Frustrating spins 7/2 on a tetrahedron with a dangling site

All 5 sites have spin s = 7/2. H = Σ J Sᵢ·Sⱼ over 7 bonds:
J = 2 on 1–3, 2–3, 3–4
J = 1 on 4–5
J = x on 1–2, 1–4, 2–4
As x rises from 0, bound the first point x* at which the ground state's total spin changes.

Bounds are rounded outwards (lower ones down, upper ones up), and the intercepts and slopes of the states' lines are rounded up. Percentages come from the printed bounds.

Write H = A + xB. For x ≤ 0, Lieb–Mattis applies to the sublattices {1,2,4} and {3,5}, of spins 3×7/2 = 21/2 and 2×7/2 = 7, so S = 7/2. Let E be the lowest energy with S = 7/2, and F that of the other 17 sectors. Certified diagonalization (<0.1 s) gives, at x = 0:
S | multiplets | energy ≥ | slope ⟨B⟩ ≤
1/2 | 80 | −73.640 | 8.113
3/2 | 154 | −80.534 | 16.510
5/2 | 216 | −87.452 | 25.912
7/2 | 260 | −94.385 | 36.317
9/2 | 280 | −92.728 | 35.871
11/2 | 280 | −90.591 | 35.433
13/2 | 264 | −87.894 | 35.090
The 11 sectors left out have energy ≥ −84.535.

Split B into solvable pieces, with S(…) summing spins:
  0.5 S(1,2,4)² ≥ 0.5×(1/2)×(3/2) = 0.375
Subtract the squares' s(s+1) terms, 1.5×15.75 = 23.625. So B ≥ 0.375 − 23.625 = −23.25. By Weyl, F ≥ −92.728 − 23.25x while E's state at x = 0 gives E ≤ −94.384 + 36.317x, so x* ≥ 1.656/59.567 ≥ 0.0278.

E and F are concave, so they lie above their chords and below their states' lines ⟨A⟩ + x⟨B⟩. The spin holds while one of E's lines is under F's chords, and has changed once one of F's lines is under E's chords. A coarse scan first finds the spin changed at x = 1, so start there.
x = 1: E ≥ −65.468 with line −69.053 + 3.587x, and F ≥ −65.848 (S = 1/2) with line −72.356 + 6.51x.
  −94.384 + 36.317x minus F's chord is −1.656 at 0 and 7.781 at 1, so x* ≥ 1×1.656/9.437 ≥ 0.17.
  −72.356 + 6.51x minus E's chord is 22.029 at 0 and −0.378 at 1, so x* ≤ 1×22.029/22.407 ≤ 0.99.
x = 0.5: E ≥ −76.462 with line −93.864 + 34.806x, and F ≥ −75.277 (S = 9/2) with line −91.686 + 32.821x.
  [0, 0.5] is safe: at worst, where two of E's lines meet at 0.52/1.511, −81.885 < −80.717.
  −93.864 + 34.806x minus F's chord is −1.184 at 0.5 and 6.79 at 1, so x* ≥ 0.5 + 0.5×1.184/7.974 ≥ 0.57.
  −72.356 + 6.51x minus E's chord is 7.361 at 0.5 and −0.378 at 1, so x* ≤ 0.5 + 0.5×7.361/7.739 ≤ 0.98.
x = 0.8: E ≥ −67.345 with line −83.547 + 20.254x, and F ≥ −67.733 (S = 3/2) with line −79.138 + 14.258x.
  −93.864 + 34.806x minus F's chord is −1.184 at 0.5 and 1.7138 at 0.8, so x* ≥ 0.5 + 0.3×1.184/2.8978 ≥ 0.62.
  −79.138 + 14.258x minus E's chord is 4.453 at 0.5 and −0.3866 at 0.8, so x* ≤ 0.5 + 0.3×4.453/4.8396 ≤ 0.78.
x = 0.7: E ≥ −69.871 with line −90.478 + 29.441x, and F ≥ −69.796 (S = 5/2) with line −85.848 + 22.933x.
  [0.5, 0.7] is safe: at worst, at 0.7, −69.869 < −69.796.
  −90.478 + 29.441x minus F's chord is −0.0733 at 0.7 and 0.8078 at 0.8, so x* ≥ 0.7 + 0.1×0.0733/0.8811 ≥ 0.708.
  −85.848 + 22.933x minus E's chord is 0.0761 at 0.7 and −0.1566 at 0.8, so x* ≤ 0.7 + 0.1×0.0761/0.2327 ≤ 0.733.
x = 0.75: E ≥ −68.4907 with line −87.5907 + 25.4668x, and F ≥ −68.6808 (S = 5/2) with line −84.8533 + 21.5636x.
  −90.478 + 29.441x minus F's chord is −0.0733 at 0.7 and 0.28355 at 0.75, so x* ≥ 0.7 + 0.05×0.0733/0.35685 ≥ 0.7102.
  −85.848 + 22.933x minus E's chord is 0.0761 at 0.7 and −0.15755 at 0.75, so x* ≤ 0.7 + 0.05×0.0761/0.23365 ≤ 0.7163.
x = 0.715: E ≥ −69.4361 with line −89.7572 + 28.4214x, and F ≥ −69.4544 (S = 5/2) with line −85.6041 + 22.5872x.
  −89.7572 + 28.4214x minus F's chord is −0.06622 at 0.7 and 0.018501 at 0.715, so x* ≥ 0.7 + 0.015×0.06622/0.084721 ≥ 0.7117.
  −85.6041 + 22.5872x minus E's chord is 0.07794 at 0.7 and −0.018152 at 0.715, so x* ≤ 0.7 + 0.015×0.07794/0.096092 ≤ 0.7122.

So 0.7117 ≤ x* ≤ 0.7122. The width is 0.070% of the lower end, and Weyl's bound reached 3.9% of that end. To first order in x, S = 5/2 would cross at (−87.452 + 94.385)/(36.317 − 25.912) ≈ 0.666. Classical spins start to cant near 0.667. Further diagonalization finds a ground state with S = 5/2 at x = 0.714; S = 1/2 at x = 1; S = 5/2 at x = 1.5; S = 7/2 at x = 2; S = 9/2 at x = 3; S = 11/2 at x = 5; S = 1/2 at x = 10.